Moment hierarchy for a compass-type model on the maple-leaf lattice, K = (1, 1, 1)

Spins 1/2 with Pauli matrices σ = (X, Y, Z) sit on the infinite maple-leaf lattice (3⁴.6). Its 2D cell has six sites (A1 to A6), and A4(0,−1) is A4 shifted by (0,−1) cells. Each cell's 15 bonds form three symmetry classes:
class 1, K₁ = 1: x-bonds A1–A2, A1–A6, A2–A6; y-bonds A3–A4, A3–A5, A4–A5 (making triangles)
class 2, K₂ = 1: z-bonds A1–A4(0,−1), A2–A3, A5–A6(−1,0) (making dimers)
class 3, K₃ = 1: z-bonds A1–A3(0,−1), A1–A5(1,0), A2–A4(0,−1), A2–A5, A3–A6, A4–A6(−1,0) (making hexagons)
H = Σ K σᵞᵢσᵞⱼ counts each bond once. Here γ is the bond's own axis. Bound the ground-state energy per site, e.

Bounds and proved ranges are rounded outwards (lower ends down, upper ends up). Gaps and percentages come from the printed numbers.

Let k₁, k₂, k₃ be the means of ⟨σᵞσᵞ⟩ over each class. Then e = k₁ + 0.5 k₂ + k₃. A symmetry that permutes the bonds' axes permutes X, Y and Z with them, by a rotation that includes time reversal if the permutation is odd. Squares give a first bound. Products are symmetrized, so that anticommuting strings cancel, and a string outside H is bounded by ±1.
Call A1 site 0 and A2, A6, A4(0,−1), A3(0,−1), A5(1,0) sites 1 to 5, with T₁ = X₀X₁+X₀X₂, T₂ = Z₀Z₃ and T₃ = Z₀Z₄+Z₀Z₅. For V = 3.05 + 0.84 T₁ + T₂ + 0.93 T₃,
  0 ≤ V² = 9.3025 + 5.124 T₁ + 6.1 T₂ + 5.673 T₃ + 0.7056 T₁² + 1.68 T₁T₂ + 1.5624 T₁T₃ + T₂² + 1.86 T₂T₃ + 0.8649 T₃².
On average T₁ = 2k₁, T₂ = k₂, T₃ = 2k₃, T₁² = 2 + 2k₁, T₁T₂ = 0, T₁T₃ = 0, T₂² = 1, T₂T₃ ≤ 2 and T₃² ≤ 4, so 11.6592 k₁ + 6.1 k₂ + 11.346 k₃ ≥ −18.8933.
Multiplying by 5/61 gives e ≥ −1.54864 + R, with the remainder R = 0.04433 k₁ + 0.07 k₃ (rounded away from zero). Since k₁ ≥ −1 and k₃ ≥ −1, R ≥ −0.11433. So e ≥ −1.6630.

Any state bounds e from above. These repeat a unit along the given cell vectors, perhaps with commuting or disjoint gates on top, so that interval arithmetic can evaluate them on the infinite lattice.
optimized unit | repeated by | e ≤
six unentangled spins | (1,0) (0,1) | −1.5 + 10⁻⁶
six spins with 15 commuting gates exp(−iθSᶻSᶻ), one a bond, in local axes | (1,0) (0,1) | −1.5709
one 14-site and one 10-site cluster | (2,0) (0,2) | −1.5602
one 14-site and one 10-site cluster joined by four 4-site and one 2-site gate | (2,0) (0,2) | −1.5711

The matrix ⟨P†Q⟩ over any list of operators is positive semidefinite in every state. A ground state averaged over symmetries keeps its energy, so entries can be equated under translations and 6 point operations, and many vanish or coincide by spin symmetries and time reversal. Optimizing over the remaining entries, or moments, is a semidefinite program, whose dual certificate is verified in interval arithmetic. The list is centred on A1, with 1 included, and reach is the sum of an operator's sites' distances from the centre, in bonds. For example, with A1, A2, A4(0,−1), A3(0,−1) as sites 0 to 3, the matrix's real part includes
P \ Q | X₀ | X₁ | iY₀Z₂ | iY₀Z₃
X₀ | 1 | k₁ | −k₂ | −k₃
X₁ | k₁ | 1 | 0 | 0
iY₀Z₂ | −k₂ | 0 | 1 | ⟨Z₂Z₃⟩
iY₀Z₃ | −k₃ | 0 | ⟨Z₂Z₃⟩ | 1

rung | operators added (how many) | moments | e ≥ | relative gap to −1.5711 | uncertified k₁, k₂, k₃ | seconds
1 | X, Y, Z to reach 1 (18); H's own bond strings to reach 1 (5) | 10 | −1.6240 | 3.4% | −0.22, −0.94, −0.94 | <0.1
2 | X, Y, Z to reach 3 (90); H's own bond strings to reach 5 (48) | 264 | −1.6116 | 2.6% | −0.19, −0.94, −0.95 | 0.1
3 | other Pauli strings on bonds to reach 4 (216) | 650 | −1.5815 | 0.66% | −0.15, −0.96, −0.96 | 0.4
4 | products of spins two steps apart to reach 2 (135) | 1113 | −1.5749 | 0.24% | −0.14, −0.96, −0.96 | 1
5 | three-spin products to reach 2 (270) | 1297 | −1.5713 | 0.013% | −0.13, −0.96, −0.96 | 2
6 | H's own bond strings to reach 6 (60); other Pauli strings on bonds to reach 8 (832); products of spins two steps apart to reach 5 (657); three-spin products to reach 4 (1080) | 6888 | −1.5713 | 0.013% | −0.13, −0.96, −0.96 | 97
Three-spin products live on connected triples.

Starting from rung 5's −1.5713, each group of operators is either dropped or extended by one shell, and the extensions' gains were used to choose rung 6:
operators | e ≥ if dropped | next reach (how many) | moments | e ≥ if extended
X, Y, Z | −1.5713 | 4 (147) | 1717 | −1.5713
H's own bond strings | −1.5713 | 6 (60) | 1451 | −1.5713
other Pauli strings on bonds | −1.5714 | 5 (384) | 1597 | −1.5713
products of spins two steps apart | −1.5713 | 3 (243) | 1538 | −1.5713
three-spin products | −1.5749 | 3 (675) | 1954 | −1.5713

Rung 5 raises the −1.6630 worked out above to −1.5713, with a separate certificate that isn't printed. So −1.5713 ≤ e ≤ −1.5711. Diagonalizing 12 sites with periods (1,2) (1,0) gives an uncertified −1.5713. Minimizing and maximizing a mean under rung 5 and e ≤ −1.5711 bounds it too.
symmetry-averaged mean | rung 6, uncertified | best trial state | proved range
k₁ | −0.132 | −0.131 | −0.138 to −0.126
k₂ | −0.960 | −0.960 | −0.964 to −0.955
k₃ | −0.960 | −0.960 | −0.964 to −0.955

At other values of K₂, rung 5 and a state with commuting gates, its repeating unit and angles chosen afresh for each row, give these bounds, beside the rung's uncertified means:
K₂ | e ≥ | e ≤ | relative gap | k₁ | k₂ | k₃
0.25 | −1.2157 | −1.2148 | 0.074% | −0.16 | −0.93 | −0.94
0.5 | −1.3331 | −1.3325 | 0.045% | −0.15 | −0.94 | −0.95
0.75 | −1.4517 | −1.4513 | 0.028% | −0.14 | −0.95 | −0.95
1.25 | −1.6916 | −1.6912 | 0.024% | −0.12 | −0.96 | −0.96
1.5 | −1.8125 | −1.8121 | 0.022% | −0.12 | −0.97 | −0.97
2 | −2.0556 | −2.0553 | 0.015% | −0.10 | −0.98 | −0.98